The Hartree–Fock weight in the thymine radical cation, from energy moments

The thymine radical cation, C₅H₆N₂O₂⁺, has the SMILES Cc1c[nH]c(=O)[nH]c1=O when neutral, whose order numbers its heavy atoms. Its heavy atoms are held planar, with these (x, y, z) in Å and their images under x → −x: C1 (0, 0.25, −2.22), C2 (0, 0.12, −0.75), C3 (0, 1.23, 0.12), N4 (0, 1.06, 1.44), C5 (0, −0.22, 2.12), O6 (0, −0.25, 3.32), N7 (0, −1.29, 1.25), C8 (0, −1.25, −0.15), O9 (0, −2.25, −0.82), H on C1 (0.87, −0.28, −2.64), H on C1 (0, 1.28, −2.55). The other hydrogens lie on the outer bisectors, with C–H = 1.09 Å and N–H = 1.01 Å. π means odd in x. Ĥ is the Coulomb Hamiltonian of 9 of its 11 valence π electrons (56 electrons in all are frozen) in 8 orbitals: π₂² π₃² π₄² π₅² π₆¹ of Hartree–Fock (ROHF) in 6-31G, and the lowest 3 of the 4 virtual π combinations closest to the STO-3G space. Its rounded integrals define a finite-basis problem, not the continuum one. Energies are in mEh, with totals counted from E(ROHF) = −450.998 Eh. The spin-averaged Fock levels are π₂ −781 (20% each on C8 and O9), π₃ −763 (25% on C1), π₄ −715 (24% on O6), π₅ −613 (47% on N7), π₆ −421 (57% on C2), π₇ −44 (46% on C3), π₈ 17 (39% on C5) and π₉ 142 (27% on C8). Percentages are uncertified weights of orbitals on atoms and, below, of vectors in excitations i → a of the ROHF determinant (only the largest are listed).

ψ is the lowest of 2352 ²A″ states (in Cs), with energy E₀. Bound w = |⟨Φ|ψ⟩|², for the ROHF determinant Φ, from its Lanczos coefficients a_k (diagonal) and b_k, which encode its energy moments, and a sharp floor under the second level. Bounds are rounded outwards. Widths are taken from the printed bounds; other table entries, intermediate steps and diagnostics use unrounded values.

As exceptions, (V/D)², the share of the variance and the share of the slack come from the printed numbers.

The second ²A″ level (70% π₅ → π₆), rounded down, is β = 52. A verified Cholesky factorization of Ĥ − β plus a rank-one term proves that only ψ lies below it (this step needs the whole matrix, and is not timed below). So w is Φ's whole weight below 52. These are the heaviest excitations in ψ, each with the norm V and mean energy D of its part of ĤΦ, and the first-order weight (V/D)² (all uncertified):
excitation | coupling V | energy D | (V/D)² | weight in ψ
π₄ → π₆ | 0 | – | 0 | 0.0054
π₅² → π₈² | 57 | 886 | 0.0041 | 0.0047
π₂ π₅ → π₈ π₉ | 56 | 1248 | 0.0020 | 0.0037
π₄ π₅ → π₈ π₉ | 55 | 1196 | 0.0021 | 0.0036
π₅² → π₇ π₉ | 50 | 1138 | 0.0019 | 0.0035

Their V² make up 23% of the variance, b₁² = 226.37². With a₁ = 0, Cantelli's inequality gives w ≥ 52²/(52² + 226.37²) ≈ 0.050. Next, a₂ = 915.47, so the Ritz values are 457.735 ∓ √(457.735² + 226.37²) = −52.92 and 968.39. As E₀ is below the first, averaging (Ĥ − 968.39)² in Φ gives w ≤ (226.37² + 968.39²)/1021.31² ≈ 0.949 (Gauss). For the other side, the pivots of the Lanczos matrix minus β start from d₁ = −52, with d₂ = 915.47 − 52 + 226.37²/52 = 1848.9. Closing the chain with a* = β + b₂²/d₂ = 52 + 367.13²/1848.9 = 124.9 makes β an eigenvalue, with the levels −111.9, 52 and 1100.2 (Gauss–Radau) and the lowest eigenvector (1, −0.4942, 0.7663). No spectrum with these moments has less weight below β (Chebyshev–Markov–Stieltjes), so w ≥ 1/(1 + 0.4942² + 0.7663²) ≈ 0.546.

Repeating this for 10 steps (18 ms to find a_k and b_k), the lowest levels also enclose E₀ (Lehmann, Ritz). The last column uses the uncertified w = 0.91427:
k | a_k | b_k | d_k | a* | E₀ ≥ | E₀ ≤ | w ≥ | w ≤ | width/(1 − w)
1 | 0 | 226 | −52 | −933 | −985.5 | 0 | 0.050 | 1 | 11
2 | 915 | 367 | 1849 | 125 | −111.9 | −52.9 | 0.546 | 0.949 | 4.7
3 | 1384 | 658 | 1259 | 396 | −70.3 | −58.2 | 0.808 | 0.935 | 1.5
4 | 1414 | 782 | 1019 | 653 | −64.0 | −59.7 | 0.873 | 0.928 | 0.64
5 | 1718 | 922 | 1065 | 850 | −62.3 | −60.3 | 0.895 | 0.924 | 0.34
6 | 1851 | 997 | 1001 | 1044 | −61.67 | −60.71 | 0.903 | 0.921 | 0.21
7 | 2049 | 968 | 1005 | 985 | −61.42 | −60.93 | 0.9080 | 0.9175 | 0.11
8 | 2074 | 966 | 1089 | 908 | −61.29 | −61.04 | 0.9105 | 0.9158 | 0.062
9 | 2125 | 983 | 1217 | 846 | −61.21 | −61.09 | 0.9122 | 0.9150 | 0.033
10 | 2214 | 1014 | 1368 | 804 | −61.164 | −61.115 | 0.9132 | 0.9146 | 0.016

At k = 3, 84% of the slack is in the lower bound, whose spectrum puts 0.14 at 52. The true second level has 0.00075, and the heaviest excited levels have 0.014 at 114 (56% π₄ → π₆), 0.0033 at 368 (21% π₃ → π₇) and 0.0029 at 685 (7.6% π₃ → π₉), uncertified. Lowering β to −5 or −39 would leave w ≥ 0.580 or 0.156. Knowing E₀ = −61.13 would give Eckart's w ≥ 52/113.13 ≈ 0.459, and Gordon's w ≤ 1/(1 + (61.13/226.37)²) ≈ 0.933, and then [0.865, 0.924] at k = 2, [0.900, 0.919] at k = 3 and [0.9087, 0.9164] at k = 4.